Matching powers in a factorization for a decic potential in three dimensions

(a) A particle in three dimensions has H = −∇² + V with V = 4r¹⁰ + 6r⁸ − 15r⁶/4 − 22r⁴ − 33r²/4 (ħ²/2m = 1). E₀ is its lowest energy with angular momentum ℓ = 1. Choose the factorization so as to cancel as much of V as possible. Does it give E₀ exactly?
(b) As in (a), with V = 4r¹⁰ + 6r⁸ − 15r⁶/4 − 26r⁴ − 45r²/4 and ℓ = 2.
(c) As in (a), with V = 4r¹⁰ + 6r⁸ − 15r⁶/4 − 30r⁴ − 57r²/4 and ℓ = 3.

Bounds are rounded outwards (lower ones down, upper ones up). Gaps and percentages come from the rounded numbers as printed.

(a) Writing ψ = rYf(r), with Y a spherical harmonic, makes f a radial function in 5 dimensions, with ∇²f = f″ + 4f′/r and weight r⁴.

For real W(r), integrating ‖f′ + Wf‖² by parts gives H = A†A + U, with A = d/dr + W and U = V + div W − W², where div W = W′ + 4W/r (it is enough to treat f that vanish near r = 0). As A†A ≥ 0, E₀ ≥ inf U, and a number lies under U if the difference can be written with no negative term. Take W = ar⁵ + br³ + kr, and cancel the coefficients in U of
  r¹⁰: 4 − a² = 0, take a = 2
  r⁸: 6 − 2ab = 6 − 4b = 0, so b = 3/2
  r⁶: −2ak − b² − 15/4 = −4k − 6 = 0, so k = −3/2

With W = 2r⁵ + 3r³/2 − 3r/2,
  div W = 18r⁴ + 21r²/2 − 15/2 and W² = 4r¹⁰ + 6r⁸ − 15r⁶/4 − 9r⁴/2 + 9r²/4
  U = r⁴/2 − 15/2
  U + 15/2 = r⁴/2 ≥ 0
so E₀ ≥ −15/2 = −7.5, though not with equality, as U isn't constant.

Upper bound. The mean energy of any trial state is at least E₀. Take f = φ = r^(11/2) e^(−9r²/2), so that f′/φ = 11/(2r) − 9r. Averaging over the normalized φ², ⟨rⁿ⁺²⟩/⟨rⁿ⟩ = (n + 16)/18, so ⟨1/r²⟩ = 9/7, ⟨r²⟩ = 8/9, ⟨r⁴⟩ = 8/9, ⟨r⁶⟩ = 80/81, ⟨r⁸⟩ = 880/729 and ⟨r¹⁰⟩ = 3520/2187. Then
  kinetic = ⟨81r² − 99 + 121/(4r²)⟩ = 72 − 99 + 1089/28 = 333/28
  potential = ⟨4r¹⁰ + 6r⁸ − 15r⁶/4 − 22r⁴ − 33r²/4⟩ = 14080/2187 + 1760/243 − 100/27 − 176/9 − 22/3 = −36986/2187
and E₀ ≤ 333/28 − 36986/2187 < −5.01.

So −7.50 ≤ E₀ ≤ −5.01, a gap of 13% of the height above the bottom of the well (18.8). Numerically (uncertified) E₀ ≈ −6.996. On the same scale the lower bound misses it by 2.7%, and the upper by 11%.

(b) Writing ψ = r²Yf(r), with Y a spherical harmonic, makes f a radial function in 7 dimensions, with ∇²f = f″ + 6f′/r and weight r⁶.

For real W(r), integrating ‖f′ + Wf‖² by parts gives H = A†A + U, with A = d/dr + W and U = V + div W − W², where div W = W′ + 6W/r (it is enough to treat f that vanish near r = 0). Take W = ar⁵ + br³ + kr, and cancel the coefficients in U of
  r¹⁰: 4 − a² = 0, take a = 2
  r⁸: 6 − 2ab = 6 − 4b = 0, so b = 3/2
  r⁶: −2ak − b² − 15/4 = −4k − 6 = 0, so k = −3/2

With W = 2r⁵ + 3r³/2 − 3r/2,
  div W = 22r⁴ + 27r²/2 − 21/2 and W² = 4r¹⁰ + 6r⁸ − 15r⁶/4 − 9r⁴/2 + 9r²/4
  U = r⁴/2 − 21/2
  U + 21/2 = r⁴/2 ≥ 0
so E₀ ≥ −21/2 = −10.5, though not with equality, as U isn't constant.

Upper bound. Take f = φ = r⁶ e^(−9r²/2), so that f′/φ = 6/r − 9r. Averaging over the normalized φ², ⟨rⁿ⁺²⟩/⟨rⁿ⟩ = (n + 19)/18, so ⟨1/r²⟩ = 18/17, ⟨r²⟩ = 19/18, ⟨r⁴⟩ = 133/108, ⟨r⁶⟩ = 3059/1944, ⟨r⁸⟩ = 76475/34992 and ⟨r¹⁰⟩ = 76475/23328. Then
  kinetic = ⟨81r² − 108 + 36/r²⟩ = 171/2 − 108 + 648/17 = 531/34
  potential = ⟨4r¹⁰ + 6r⁸ − 15r⁶/4 − 26r⁴ − 45r²/4⟩ = 76475/5832 + 76475/5832 − 15295/2592 − 1729/54 − 95/8 = −549803/23328
and E₀ ≤ 531/34 − 549803/23328 < −7.95.

So −10.50 ≤ E₀ ≤ −7.95, a gap of 10% of the height above the bottom of the well (25.3). Numerically (uncertified) E₀ ≈ −9.870. On the same scale the lower bound misses it by 2.5%, and the upper by 7.6%.

(c) Writing ψ = r³Yf(r), with Y a spherical harmonic, makes f a radial function in 9 dimensions, with ∇²f = f″ + 8f′/r and weight r⁸.

For real W(r), integrating ‖f′ + Wf‖² by parts gives H = A†A + U, with A = d/dr + W and U = V + div W − W², where div W = W′ + 8W/r (it is enough to treat f that vanish near r = 0). Take W = ar⁵ + br³ + kr, and cancel the coefficients in U of
  r¹⁰: 4 − a² = 0, take a = 2
  r⁸: 6 − 2ab = 6 − 4b = 0, so b = 3/2
  r⁶: −2ak − b² − 15/4 = −4k − 6 = 0, so k = −3/2

With W = 2r⁵ + 3r³/2 − 3r/2,
  div W = 26r⁴ + 33r²/2 − 27/2 and W² = 4r¹⁰ + 6r⁸ − 15r⁶/4 − 9r⁴/2 + 9r²/4
  U = r⁴/2 − 27/2
  U + 27/2 = r⁴/2 ≥ 0
so E₀ ≥ −27/2 = −13.5, though not with equality, as U isn't constant.

It pays to cancel less. For W = 77r⁴/12 − 13r³/3,
  div W = 77r³ − 143r²/3 and W² = 5929r⁸/144 − 1001r⁷/18 + 169r⁶/9
  U = 4r¹⁰ − 5065r⁸/144 + 1001r⁷/18 − 811r⁶/36 − 30r⁴ + 77r³ − 743r²/12
  U + 157/12 = (r − 1)²[(r − 4/3)²(4r⁶ + 56r⁵/3 + 2807r⁴/144 + 4333r³/216 + 10801r²/512 + 3251r/128 + 231/32) + 38047r⁴/41472 + 8633r³/31104] + (1/16)(r − 2)² + r/72 ≥ 0
so E₀ ≥ −157/12 > −13.09.

Upper bound. Take f = φ = r^(19/2) e^(−6r²), so that f′/φ = 19/(2r) − 12r. Averaging over the normalized φ², ⟨rⁿ⁺²⟩/⟨rⁿ⟩ = (n + 28)/24, so ⟨1/r²⟩ = 12/13, ⟨r²⟩ = 7/6, ⟨r⁴⟩ = 35/24, ⟨r⁶⟩ = 35/18, ⟨r⁸⟩ = 595/216 and ⟨r¹⁰⟩ = 595/144. Then
  kinetic = ⟨144r² − 228 + 361/(4r²)⟩ = 168 − 228 + 1083/13 = 303/13
  potential = ⟨4r¹⁰ + 6r⁸ − 15r⁶/4 − 30r⁴ − 57r²/4⟩ = 595/36 + 595/36 − 175/24 − 175/4 − 133/8 = −623/18
and E₀ ≤ 303/13 − 623/18 = −2645/234 < −11.30.

So −13.09 ≤ E₀ ≤ −11.30, a gap of 5.5% of the height above the bottom of the well (32.7). Numerically (uncertified) E₀ ≈ −12.756. On the same scale the lower bounds −13.50 and −13.09 miss it by 2.3% and 1.0%, and the upper by 4.5%.